Temple's inequality for a sech-type well in four-dimensional hyperbolic space

(a) A particle in four-dimensional hyperbolic space of curvature −1 has H = −∇² + V with V = sech²r − 36 sech⁴r + 2 sech⁶r (ħ²/2m = 1), where r is the distance from a fixed point. E₀ is its lowest energy. Enclose E₀ from the mean and variance of H in simple states, with a proved bound on the next level.
(b) As in (a), with V = 4 sech²r − 36 sech⁴r + 2 sech⁶r.
(c) As in (a), with V = 6 sech²r − 36 sech⁴r + 2 sech⁶r.

Bounds are rounded outwards (lower ones down, upper ones up), ρ is rounded down, and energy variances are rounded up. Gaps and percentages come from the rounded numbers as printed.

(a) The ground state has no node, so work among radial states. Here ∇²ψ = ψ″ + 3ψ′ coth r, with weight sinh³r. Put y = sech²r ∈ (0, 1], so that y′ = −2y tanh r, tanh²r = 1 − y and V = y − 36y² + 2y³.

Let E₁ be the bottom of the rest of the spectrum in this sector. The Pöschl–Teller potential V₀ = −304y/9 has levels eₙ = 9/4 − (23/6 − 2n)² for n < 23/12, and a continuum from 9/4. Since
  V − V₀ = 313y/9 − 36y² + 2y³ = y(1 − y)(34 − 2y) + 7y/9 ≥ 0
min–max gives E₁ ≥ −10/9.

If E₁ ≥ ρ, then (H − E₀)(H − ρ) ≥ 0, so a state of mean energy η < ρ and variance σ² gives Temple's bounds η − σ²/(ρ − η) ≤ E₀ ≤ η. Take ρ = −10/9.

For ψ = (1 + y)φ with φ = (sech r)^(11/2), (H + 6)ψ = (−31/4 + 9y + 115y²/4 − 34y³ + 2y⁴)φ. Averaging over the normalized φ², ⟨yⁿ⁺¹⟩/⟨yⁿ⟩ = (n + 4)/(n + 6), so ⟨y⟩ = 2/3, ⟨y²⟩ = 10/21, ⟨y³⟩ = 5/14, ⟨y⁴⟩ = 5/18, ⟨y⁵⟩ = 2/9, ⟨y⁶⟩ = 2/11, ⟨y⁷⟩ = 5/33 and ⟨y⁸⟩ = 5/39. Then
  ‖ψ‖² = ⟨1 + 2y + y²⟩ = 1 + 4/3 + 10/21 = 59/21
  (ψ, (H + 6)ψ) = ⟨−31/4 + 5y/4 + 151y²/4 − 21y³/4 − 32y⁴ + 2y⁵⟩ = −31/4 + 5/6 + 755/42 − 15/8 − 80/9 + 4/9 = 373/504
  ‖(H + 6)ψ‖² = ⟨961/16 − 279y/2 − 2917y²/8 + 2089y³/2 + 2937y⁴/16 − 1919y⁵ + 1271y⁶ − 136y⁷ + 4y⁸⟩ = 961/16 − 93 − 14585/84 + 10445/28 + 4895/96 − 3838/9 + 2542/11 − 680/33 + 20/39 = 579479/288288
so η = −6 + (373/504)/(59/21) = −8123/1416 and σ² = (579479/288288)/(59/21) − (373/1416)² < 0.647. Thus E₀ ≥ −8123/1416 − 0.647/(−10/9 + 8123/1416) > −5.877.

So −5.877 ≤ E₀ ≤ −5.736, a gap of 1.8% of the binding energy (8.03 below the continuum at 9/4). Numerically (uncertified) E₀ ≈ −5.7808. On the same scale the lower bound misses it by 1.2%, and the upper by 0.56%. Weinstein's η − σ, which is first order in σ, gives only E₀ ≥ −6.541 for this state.

(b) Put y = sech²r ∈ (0, 1], so that y′ = −2y tanh r, tanh²r = 1 − y and V = 4y − 36y² + 2y³.

The Pöschl–Teller potential V₀ = −30y has levels eₙ = 9/4 − (7/2 − 2n)² for n < 7/4, and a continuum from 9/4. Since
  V − V₀ = 34y − 36y² + 2y³ = y(1 − y)(34 − 2y) ≥ 0
min–max gives E₁ ≥ 0.

Take ρ = 0.

For ψ = φ = (sech r)^(11/2), (H + 55/4)ψ = (159y/4 − 36y² + 2y³)φ. Averaging over the normalized φ², ⟨yⁿ⁺¹⟩/⟨yⁿ⟩ = (n + 4)/(n + 6), so ⟨y⟩ = 2/3, ⟨y²⟩ = 10/21, ⟨y³⟩ = 5/14, ⟨y⁴⟩ = 5/18, ⟨y⁵⟩ = 2/9 and ⟨y⁶⟩ = 2/11. Then
  (ψ, (H + 55/4)ψ) = ⟨159y/4 − 36y² + 2y³⟩ = 53/2 − 120/7 + 5/7 = 141/14
  ‖(H + 55/4)ψ‖² = ⟨25281y²/16 − 2862y³ + 1455y⁴ − 144y⁵ + 4y⁶⟩ = 42135/56 − 7155/7 + 2425/6 − 32 + 8/11 = 190643/1848
so η = −55/4 + 141/14 = −103/28 and σ² = 190643/1848 − (141/14)² < 1.73. Thus E₀ ≥ −103/28 − 1.73/(103/28) > −4.149.

For ψ = (1 + 2y)φ with φ = (sech r)^(9/2), (H + 4)ψ = (−11/4 − 35y/4 + 139y²/2 − 70y³ + 4y⁴)φ. Averaging over the normalized φ², ⟨yⁿ⁺¹⟩/⟨yⁿ⟩ = (n + 3)/(n + 5), so ⟨y⟩ = 3/5, ⟨y²⟩ = 2/5, ⟨y³⟩ = 2/7, ⟨y⁴⟩ = 3/14, ⟨y⁵⟩ = 1/6, ⟨y⁶⟩ = 2/15, ⟨y⁷⟩ = 6/55 and ⟨y⁸⟩ = 1/11. Then
  ‖ψ‖² = ⟨1 + 4y + 4y²⟩ = 1 + 12/5 + 8/5 = 5
  (ψ, (H + 4)ψ) = ⟨−11/4 − 57y/4 + 52y² + 69y³ − 136y⁴ + 8y⁵⟩ = −11/4 − 171/20 + 104/5 + 138/7 − 204/7 + 4/3 = 59/42
  ‖(H + 4)ψ‖² = ⟨121/16 + 385y/8 − 4891y²/16 − 3325y³/4 + 24133y⁴/4 − 9800y⁵ + 5456y⁶ − 560y⁷ + 16y⁸⟩ = 121/16 + 231/8 − 4891/40 − 475/2 + 72399/56 − 4900/3 + 10912/15 − 672/11 + 16/11 = 73897/18480
so η = −4 + (59/42)/5 = −781/210 and σ² = (73897/18480)/5 − (59/210)² < 0.721. Thus E₀ ≥ −781/210 − 0.721/(781/210) > −3.913.

So −3.913 ≤ E₀ ≤ −3.719, a gap of 3.2% of the binding energy (5.99 below the continuum at 9/4). Numerically (uncertified) E₀ ≈ −3.7449. On the same scale the lower bounds −4.149 and −3.913 miss it by 6.7% and 2.8%, and the upper bounds −3.678 and −3.719 by 1.1% and 0.43%. Weinstein's η − σ, which is first order in σ, gives only E₀ ≥ −4.569 for the last state.

(c) Put y = sech²r ∈ (0, 1], so that y′ = −2y tanh r, tanh²r = 1 − y and V = 6y − 36y² + 2y³.

The Pöschl–Teller potential V₀ = −696y/25 has levels eₙ = 9/4 − (33/10 − 2n)² for n < 33/20, and a continuum from 9/4. Since
  V − V₀ + 1/6 = 1/6 + 846y/25 − 36y² + 2y³ = y(1 − y)(34 − 2y) + (1/6 − 4y/25) ≥ 0
min–max gives E₁ ≥ 14/25 − 1/6 = 59/150.

Take ρ = 1/3.

For ψ = φ = (sech r)^(11/2), (H + 55/4)ψ = (167y/4 − 36y² + 2y³)φ. Averaging over the normalized φ², ⟨yⁿ⁺¹⟩/⟨yⁿ⟩ = (n + 4)/(n + 6), so ⟨y⟩ = 2/3, ⟨y²⟩ = 10/21, ⟨y³⟩ = 5/14, ⟨y⁴⟩ = 5/18, ⟨y⁵⟩ = 2/9 and ⟨y⁶⟩ = 2/11. Then
  (ψ, (H + 55/4)ψ) = ⟨167y/4 − 36y² + 2y³⟩ = 167/6 − 120/7 + 5/7 = 479/42
  ‖(H + 55/4)ψ‖² = ⟨27889y²/16 − 3006y³ + 1463y⁴ − 144y⁵ + 4y⁶⟩ = 139445/168 − 7515/7 + 7315/18 − 32 + 8/11 = 104207/792
so η = −55/4 + 479/42 = −197/84 and σ² = 104207/792 − (479/42)² < 1.51. Thus E₀ ≥ −197/84 − 1.51/(1/3 + 197/84) > −2.909.

For ψ = (1 + y)φ with φ = (sech r)^(9/2), (H + 2)ψ = (−19/4 + 10y + 75y²/4 − 34y³ + 2y⁴)φ. Averaging over the normalized φ², ⟨yⁿ⁺¹⟩/⟨yⁿ⟩ = (n + 3)/(n + 5), so ⟨y⟩ = 3/5, ⟨y²⟩ = 2/5, ⟨y³⟩ = 2/7, ⟨y⁴⟩ = 3/14, ⟨y⁵⟩ = 1/6, ⟨y⁶⟩ = 2/15, ⟨y⁷⟩ = 6/55 and ⟨y⁸⟩ = 1/11. Then
  ‖ψ‖² = ⟨1 + 2y + y²⟩ = 1 + 6/5 + 2/5 = 13/5
  (ψ, (H + 2)ψ) = ⟨−19/4 + 21y/4 + 115y²/4 − 61y³/4 − 32y⁴ + 2y⁵⟩ = −19/4 + 63/20 + 23/2 − 61/14 − 48/7 + 1/3 = −103/105
  ‖(H + 2)ψ‖² = ⟨361/16 − 95y − 625y²/8 + 698y³ − 5559y⁴/16 − 1235y⁵ + 1231y⁶ − 136y⁷ + 4y⁸⟩ = 361/16 − 57 − 125/4 + 1396/7 − 16677/224 − 1235/6 + 2462/15 − 816/55 + 4/11 = 38407/12320
so η = −2 + (−103/105)/(13/5) = −649/273 and σ² = (38407/12320)/(13/5) − (103/273)² < 1.06. Thus E₀ ≥ −649/273 − 1.06/(1/3 + 649/273) > −2.769.

So −2.769 ≤ E₀ ≤ −2.377, a gap of 8.4% of the binding energy (4.67 below the continuum at 9/4). Numerically (uncertified) E₀ ≈ −2.4198. On the same scale the lower bounds −2.909 and −2.769 miss it by 10% and 7.5%, and the upper bounds −2.345 and −2.377 by 1.6% and 0.92%. Weinstein's η − σ, which is first order in σ, gives only E₀ ≥ −3.407 for the last state.